Certifying the spin gap of a C₁₀H₈ dianion with one triangle and one pentagon in the Hubbard model

The neutral parent is C₁₀H₈, with the SMILES [CH2]C([CH2])=CC1=CC2=CC2=C1. Its 10 carbons, numbered in that order, have one π orbital each, and the 11 bonds are 1–2–3, 4–5–…–10, 2–4, 5–10 and 7–9. The Hamiltonian is H = −t Σ hᵢⱼ + U Σ nᵢ↑nᵢ↓, where hᵢⱼ = Σσ (c†ᵢσ cⱼσ + h.c.) hops along a bond. Here t = 1 and U = 2, so energies are in units of t.

For 12 π electrons in this finite lattice model, E(S) is the lowest energy with total spin S. Which spin lies lowest, and by how much?

Bounds are rounded outwards (lower ones down, upper ones up). Gaps and percentages come from the rounded numbers.

The Hückel levels are −2.487, −1.873, −1.249, −0.618, 0 (twice), 0.931, 1.596, 1.618 and 2.082, so 12 free electrons close a shell below a gap of 0.931. The table has the first four of the five possible spins.

S | multiplets | free electrons | E(S) ≤ (Lanczos vector)
0 | 13,860 | −12.45 | −5.536
1 | 20,790 | −11.52 | −5.202
2 | 8,250 | −9.93 | −4.171
3 | 1,155 | −7.69 | −2.606

The trial states suggest Δ = E(1) − E(0) ≈ 0.334, but a positive lower bound on Δ needs a lower bound on E(1) above −5.536. We minimize ⟨H⟩ over moments for which ⟨A†B⟩ is a positive semidefinite matrix, and verify the dual solution in interval arithmetic. The sector enters as ⟨A†Z⟩ = 0 for Z = Σnᵢ − 12 and the total Sᶻ − S and S⁺, which annihilate a multiplet's top state. Moments are averaged over the four permutations of the atoms that preserve H. Rung 0 draws A and B from 1, cᵢσ, nᵢ, nᵢ↑nᵢ↓, cᵢ↑cᵢ↓ and the spins Sᵢ, and each later rung adds a family, all together with adjoints, spin-rotated images and i ↔ j.

rung | added | moments | seconds | E(0) ≥ | E(1) ≥ | Δ ≥ | Δ ≤
0 | – | 186 and 337 | 0.6 | −8.394 | −7.523 | −1.987 | 3.192
1 | nᵢ↓cᵢ↑ on the 10 atoms | 258 and 481 | 0.8 | −5.932 | −5.576 | −0.040 | 0.730
2 | Sᶻᵢcⱼ↑ + S⁻ᵢcⱼ↓ on the 11 bonds | 512 and 1013 | 3.4 | −5.686 | −5.379 | 0.157 | 0.484
3 | Sᶻᵢcₖ↑ + S⁻ᵢcₖ↓ on the 13 pairs i, k two bonds apart | 968 and 2046 | 13 | −5.628 | −5.308 | 0.228 | 0.426
4 | c†ᵢσ cⱼσ′ and cᵢσ cⱼσ′ on the 11 bonds | 1207 and 2672 | 27 | −5.624 | −5.298 | 0.238 | 0.422
5 | c†ⱼ↓cᵢ↑cᵢ↓ on the 11 bonds | 1688 and 3685 | 52 | −5.599 | −5.268 | 0.268 | 0.397

Rung 2 is the first to prove Δ > 0, and the last bracket is 39% as wide as the expected gap. For the other spins, rung 1 without the condition on S⁺ gives E(S) ≥ −4.650 for all S ≥ 2. So the ground state is a singlet, and these bounds put every other spin at least 0.268 higher. The differences of each rung's two lower bounds, 0.356, 0.307, 0.320, 0.326 and 0.331 from rung 1 on, are only estimates. At rung 3, a rotation-invariant mixture with only ⟨S²⟩ ≥ 2 has 968 moments and gives E(1) ≥ −5.629, a loss of 0.321. Keeping Sᶻ = 1 but dropping the condition on S⁺ gives −5.308, with no loss at these digits.

Some uncertified moments at rung 5, beside the symmetry-averaged trial states', are:

moment | S = 0, optimum | S = 0, trial | S = 1, optimum | S = 1, trial
⟨Sᶻ₁⟩ | 0.000 | 0.000 | 0.276 | 0.305
⟨Sᶻ₂⟩ | 0.000 | 0.000 | −0.002 | −0.015
⟨Sᶻ₄⟩ | 0.000 | 0.000 | 0.024 | −0.014
⟨Sᶻ₅⟩ | 0.000 | 0.000 | 0.064 | 0.068
⟨Sᶻ₆⟩ | 0.000 | 0.000 | −0.011 | −0.027
⟨Sᶻ₇⟩ | 0.000 | 0.000 | 0.048 | 0.050
⟨Sᶻ₈⟩ | 0.000 | 0.000 | 0.290 | 0.308
⟨h₁₂⟩ | 1.197 | 1.209 | 1.026 | 1.023
⟨h₂₄⟩ | 0.838 | 0.813 | 1.057 | 1.096
⟨h₄₅⟩ | 1.182 | 1.201 | 0.948 | 0.923
⟨h₅₆⟩ | 0.977 | 0.976 | 1.024 | 1.042
⟨h₆₇⟩ | 1.350 | 1.359 | 1.266 | 1.271
⟨h₇₈⟩ | 0.976 | 1.003 | 0.706 | 0.696
⟨h₇₉⟩ | 0.676 | 0.662 | 0.908 | 0.925
electrons per orbital at −0.618 | 1.937 | 1.945 | 1.947 | 1.955
electrons per orbital at 0.000 | 1.857 | 1.883 | 1.461 | 1.465
electrons per orbital at 0.931 | 0.254 | 0.206 | 0.966 | 1.005
electrons per orbital at 1.596 | 0.070 | 0.068 | 0.120 | 0.087

For other values of U the first rungs give these lower bounds on Δ.

U | E(0) ≤ | E(1) ≤ | difference | rung 1 | rung 2 | rung 3
1 | −8.824 | −8.227 | 0.597 | 0.469 | 0.529 | 0.563
4 | 0.136 | 0.213 | 0.077 | −0.827 | −0.285 | −0.188
8 | 9.646 | 9.616 | −0.030 | −1.601 | −0.611 | −0.511
16 | 26.596 | 26.572 | −0.024 | −2.085 | −0.779 | −0.660